The first gap of a non-separable two-dimensional optical lattice, without searching the zone

An atom in the infinite continuum has H = −(∂x² + 0.75∂y²) + V, of period 2π in each coordinate, with

V = −0.6 C₁ − C₂ − 0.8 C₃
C₁ = cos x
C₂ = cos y
C₃ = cos x cos y

All quantities are dimensionless, and Eₙ(k) is the nth Bloch level. Bound Δ = min E₂(k) − max E₁(k).

Bounds are rounded outwards (lower ones down, upper ones up). Percentages and bounds on Δ come from the printed numbers.

First compare with separable potentials. For factors in [−1, 1], a product falls short of 1 by at most the sum of their shortfalls, and is at most the mean of their squares. Both bounds are exact at the origin:

−1 + cos x + cos y ≤ C₃ ≤ 1/2 + (1/4) cos 2x + (1/4) cos 2y
V ≥ V₋ = −0.4 − 0.6 cos x − 0.2 cos 2x − cos y − 0.2 cos 2y
V ≤ V₊ = 0.8 − 1.4 cos x − 1.8 cos y

Their bands are sums of one-dimensional bands, whose edges are periodic or antiperiodic levels. Leaving out the constants:

axis | V₋: band 1 starts above | V₋: band 2 starts above | V₊: band 1 ends below
x | −0.183 | 0.523 | −0.624
y | −0.500 | 0.529 | −1.027

So E₁ ≤ 0.8 − 0.624 − 1.027 = −0.851 and, exciting along x, E₂ ≥ −0.4 + 0.523 − 0.5 = −0.377. That proves Δ ≥ 0.474.

Next put walls at x, y = ±π. Every Bloch state is allowed by free (Neumann) walls, and every state within hard (Dirichlet) walls obeys any Bloch condition. So at all k, E₂ is at least the second free level N₂, and E₁ at most the first hard level D₁. The box's states separate by parity. Term by term, V ≥ v = −(0.6×1 + 1×1 + 0.8×1) = −2.4.

The factor cosⁿ(x/2) vanishes on the walls, and has ⟨−∂x²⟩ = n²/(8n − 4) and ⟨cos hx⟩ = n!²/[(n − h)!(n + h)!]. The product with n = 2 and 3 has kinetic energy 1/3 + 27/80, and ⟨C₁⟩ = 2/3, ⟨C₂⟩ = 3/4 and ⟨C₃⟩ = 1/2. So D₁ ≤ −0.879, which with the bound from V₋ gives Δ ≥ 0.502.

N₂ is the least of the second all-even free level and the other parities' lowest ones. To see how one is bounded, take the lowest that is odd only in x.

function | kinetic energy t | mean square
f₁ = sin(x/2) | 0.25 | 1/2
f₂ = sin(x/2) cos y | 1 | 1/4
f₃ = sin(3x/2) | 2.25 | 1/2
f₄ = sin(3x/2) cos y | 3 | 1/4
f₅ = sin(x/2) cos 2y | 3.25 | 1/4
f₆ = sin(3x/2) cos 2y | 5.25 | 1/4

C₁f₁ = −(1/2) f₁ + (1/2) f₃
C₂f₁ = f₂
C₃f₁ = −(1/2) f₂ + (1/2) f₄
Vf₁ = 0.3 f₁ − 0.6 f₂ − 0.3 f₃ − 0.4 f₄
C₁f₂ = −(1/2) f₂ + (1/2) f₄
C₂f₂ = (1/2) f₁ + (1/2) f₅
C₃f₂ = −(1/4) f₁ + (1/4) f₃ − (1/4) f₅ + (1/4) f₆
Vf₂ = −0.3 f₁ + 0.3 f₂ − 0.2 f₃ − 0.3 f₄ − 0.3 f₅ − 0.2 f₆

Orthogonal to f₁ and f₂, H ≥ t + v ≥ 2.25 − 2.4 = −0.15. So E = −0.42 is a lower bound if the Schur complement of H − E on f₁ and f₂ is nonnegative. Each other function lowers that by at most the product of its couplings over t + v − E, which leaves 1/2 × [[a, b], [b, c]], with
a = 0.97 − 0.09/0.27 − 0.08/1.02 ≥ 0.558
c = 0.86 − 0.04/0.27 − 0.045/1.02 − 0.045/1.27 − 0.02/3.27 ≥ 0.626
|b| = |−0.3 − 0.06/0.27 − 0.06/1.02| ≤ 0.582
As a > 0 and ac ≥ b², this level is at least −0.42. That is no better than the −0.377 from V₋.

In large bases of sines and cosines, Ritz's method and a Schur complement, with V ≥ −2.4 on the omitted functions, give:

walls | first function | its energy | lowest level | second level
free | 1 | 0 | [−0.937, −0.936] | [0.785, 0.786]
free | sin(y/2) | 0.6875 | [0.271, 0.272] | –
free | sin(x/2) | 0.55 | [0.15524, 0.15525] | –
free | sin(x/2) sin(y/2) | 1.0375 | [0.918, 0.919] | –
hard | cos(x/2) cos(y/2) | −0.5625 | [−0.90977, −0.90976] | –

So N₂ ≥ 0.15524, from the sin(x/2) level, D₁ ≤ −0.90976, and Δ ≥ 1.06500. Conversely, E₂ ≤ 0.15525 at k = (1/2, 0) and E₁ ≥ −0.90977 at (1/2, 1/2), so Δ ≤ 1.06502. Reflected in the walls, a box's states are Bloch states, and here the walls lose nothing within the precision. Smaller bases, with at least one function for each level, fall short of that upper bound on Δ as follows.

kinetic energy up to | free functions | N₂ ≥ | D₁ ≤ | Δ ≥ | relative shortfall | time
1 | 7 | −1.23 | −0.56 | −0.67 | 163% | 8 ms
2.5 | 13 | −0.26 | −0.86 | 0.60 | 44% | 17 ms
5 | 24 | 0.145 | −0.905 | 1.050 | 1.4% | 8 ms
10 | 44 | 0.15523 | −0.90967 | 1.06490 | 0.011% | 9 ms

Moving one pair of walls to 0 and 2π gives N₂ ≥ −0.914 and D₁ ≤ 0.176 for x; N₂ ≥ −0.932 and D₁ ≤ 0.338 for y. Each of these fails to separate the bands.